Temple and Schur bounds for Cu₅ as a 5-site fragment of the triangular lattice

All 5 sites are Cu²⁺ (s = 1/2). H = Σ J Sᵢ·Sⱼ over 6 bonds (model values, cm⁻¹):
J = 70 on 3–4
J = 60 on 1–2, 1–3, 2–3, 2–4, 3–5
Bound E(S), the lowest energy of total spin S, and find the ground state's spin.

Bounds are rounded outwards (lower ones down, upper ones up), and the squared elements w and the terms of Schur's sum are rounded up. Errors and differences come from the printed numbers.

With S(…) summing spins, H is H₀ = 60 S(1,4)·S₂ + 60 S(1,2,4,5)·S₃ plus V = 10 S₃·S₄. If S(1,4), S(1,2,4) and S(1,2,4,5) have spins a, b and c, H₀ has Kambe's levels ε = −30 a(a+1) + 30 b(b+1) − 30 c(c+1) + 30 S(S+1) − 45. Also 10 S₃·S₄ ≥ −10×(1/2)×(1/2 + 1) = −7.5.

By Weyl, a sector's nth level is at least its nth ε − 7.5; ρ is this bound for n = 2. Its first Kambe state has ⟨H⟩ = η ≥ E, where each bond of V adds J × projection factors × the dot product of the groups it joins. V's squared elements w to other states follow from 6j symbols, and only nonzero ones are listed. Temple gives E ≥ η − Σw/(ρ − η) if η < ρ. The Schur complement gives E ≥ L if L < ρ and Σ w/(ε − 7.5 − L) ≤ η − L.

S = 1/2, 5 multiplets: (a, b, c) = (1, 1/2, 1) at ε = −120, (1, 1/2, 0) at −60, (0, 1/2, 1) at −60, (1, 3/2, 1) at −30, …
  η = −120 + 10×(1/3)×(−1) = −370/3, between −123.3334 and −123.3333, and ρ = −67.5.
  To (1, 1/2, 0) at −60: w = 10²×1/12 < 8.334
  To (0, 1/2, 1) at −60: w = 10²×1/12 < 8.334
  To (1, 3/2, 1) at −30: w = 10²×1/72 < 1.389
  To (0, 1/2, 0) at 0: w = 10²×1/16 = 6.25
  Temple: E ≥ −123.3334 − 24.307/55.8333 ≥ −123.769.
  Schur: L = −123.7 works, as 8.334/56.2 + 8.334/56.2 + 1.389/86.2 + 6.25/116.2 ≤ 0.1483 + 0.1483 + 0.0162 + 0.0538 = 0.3666 ≤ 0.3666.

S = 3/2, 4 multiplets: (a, b, c) = (1, 3/2, 2) at ε = −60, (1, 1/2, 1) at −30, (0, 1/2, 1) at 30, (1, 3/2, 1) at 60.
  η = −60 + 10×(1/4)×(−3/2) = −63.75, and ρ = −37.5.
  To (1, 1/2, 1) at −30: w = 10²×5/96 < 5.209
  To (0, 1/2, 1) at 30: w = 10²×5/32 = 15.625
  To (1, 3/2, 1) at 60: w = 10²×5/192 < 2.605
  Temple: E ≥ −63.75 − 23.439/26.25 ≥ −64.643.
  Schur: L = −64.149 works, as 5.209/26.649 + 15.625/86.649 + 2.605/116.649 ≤ 0.1955 + 0.1804 + 0.0224 = 0.3983 ≤ 0.399.

Diagonalization certifies −123.6689 ≤ E(1/2) ≤ −123.6688. Errors from that upper end, relative to η − E ≈ −123.3333 + 123.6688 = 0.3355, with Schur and Ritz keeping the lowest Kambe states exactly:
  Weyl: ≥ −127.5 (1142%)
  Temple: ≥ −123.769 (30%)
  1 state: ≥ −123.7 (9.3%), ≤ −123.3333 (100%)
  3 states: ≥ −123.6709 (0.63%), ≤ −123.606 (19%)
  4 states: ≥ −123.6723 (1.0%), ≤ −123.616 (16%)
Schur's bound holds at every size, but need not rise with it.
With the true second level, about −62.54, in place of ρ, Temple's formula would give −123.3333 − 24.307/60.7933 ≈ −123.733, an error of 19%.

For other spins Weyl gives E(5/2) ≥ 82.5 from (1, 3/2, 2). So S = 1/2 is lowest, by between −64.149 + 123.6688 = 59.5198 and −63.75 + 123.6689 = 59.9189 cm⁻¹.